Frustrating spins 2 on a 2×3 grid

All 6 sites have spin s = 2. H = Σ J Sᵢ·Sⱼ over 7 bonds:
J = 4 on 1–2, 2–3, 4–5, 5–6
J = −1 on 1–4, 3–6
J = x on 2–5
As x rises from 0, bound the first point x* at which the ground state's total spin changes.

Bounds are rounded outwards (lower ones down, upper ones up), and the intercepts and slopes of the states' lines are rounded up. Percentages come from the printed bounds.

Write H = A + xB. For x ≤ 0, Lieb–Mattis applies to the sublattices {1,3,4,6} and {2,5}, of spins 4×2 = 8 and 2×2 = 4, so S = 4. Let E be the lowest energy with S = 4, and F that of the other 12 sectors. Certified diagonalization (<0.1 s) gives, at x = 0:
S | multiplets | energy ≥ | slope ⟨B⟩ ≤
0 | 65 | −72.093 | −2.308
1 | 180 | −73.656 | −1.442
2 | 260 | −76.642 | −0.095
3 | 295 | −80.862 | 1.355
4 | 285 | −86.219 | 2.748
5 | 240 | −74.896 | 3.159
6 | 180 | −62.264 | 2.432
7 | 120 | −47.159 | 3.139
The 5 sectors left out have energy ≥ −30.600.

Split B into solvable pieces:
  S₂·S₅ ≥ −2×(2 + 1) = −6
So B ≥ −6. By Weyl, F ≥ −80.862 − 6x while E's state at x = 0 gives E ≤ −86.218 + 2.748x, so x* ≥ 5.356/8.748 ≥ 0.612.

E and F are concave, so they lie above their chords and below their states' lines ⟨A⟩ + x⟨B⟩. The spin holds while one of E's lines is under F's chords, and has changed once one of F's lines is under E's chords. A coarse scan first finds the spin changed at x = 5, so start there.
x = 5: E ≥ −88.315 with line −70.876 − 3.487x, and F ≥ −89.706 (S = 0) with line −68.471 − 4.246x.
  −86.218 + 2.748x minus F's chord is −5.356 at 0 and 17.228 at 5, so x* ≥ 5×5.356/22.584 ≥ 1.18.
  −68.471 − 4.246x minus E's chord is 17.748 at 0 and −1.386 at 5, so x* ≤ 5×17.748/19.134 ≤ 4.64.
x = 3: E ≥ −83.015 with line −78.775 − 1.412x, and F ≥ −82.718 (S = 3) with line −75.096 − 2.54x.
  −86.218 + 2.748x minus F's chord is −5.356 at 0 and 4.744 at 3, so x* ≥ 3×5.356/10.1 ≥ 1.59.
  −68.471 − 4.246x minus E's chord is 1.806 at 3 and −1.386 at 5, so x* ≤ 3 + 2×1.806/3.192 ≤ 4.14.
x = 2: E ≥ −82.536 with line −83.492 + 0.479x, and F ≥ −80.731 (S = 3) with line −78.012 − 1.359x.
  [0, 2] is safe: at worst, at 2, −82.534 < −80.731.
  [2, 3] is safe: at worst, at 3, −83.011 < −82.718.
  −78.775 − 1.412x minus F's chord is −0.293 at 3 and 3.871 at 5, so x* ≥ 3 + 2×0.293/4.164 ≥ 3.14.
x = 3.5: E ≥ −83.921 with line −76.302 − 2.176x, and F ≥ −84.099 (S = 3) with line −73.719 − 2.965x.
  −78.775 − 1.412x minus F's chord is −0.293 at 3 and 0.382 at 3.5, so x* ≥ 3 + 0.5×0.293/0.675 ≥ 3.21.
  −73.719 − 2.965x minus E's chord is 0.401 at 3 and −0.1755 at 3.5, so x* ≤ 3 + 0.5×0.401/0.5765 ≤ 3.35.
x = 3.3: E ≥ −83.5127 with line −77.2608 − 1.8945x, and F ≥ −83.5208 (S = 3) with line −74.2557 − 2.8075x.
  −77.2608 − 1.8945x minus F's chord is −0.2263 at 3 and 0.00815 at 3.3, so x* ≥ 3 + 0.3×0.2263/0.23445 ≥ 3.2895.
  −74.2557 − 2.8075x minus E's chord is 0.3368 at 3 and −0.00775 at 3.3, so x* ≤ 3 + 0.3×0.3368/0.34455 ≤ 3.2933.

So 3.2895 ≤ x* ≤ 3.2933. The width is 0.12% of the lower end, and Weyl's bound reached 19% of that end. To first order in x, S = 0 would cross at (−72.093 + 86.219)/(2.748 + 2.308) ≈ 2.79. Classical spins start to cant near 1.33. Further diagonalization finds a ground state with S = 3 at x = 3.3; S = 0 at x = 5 and 10.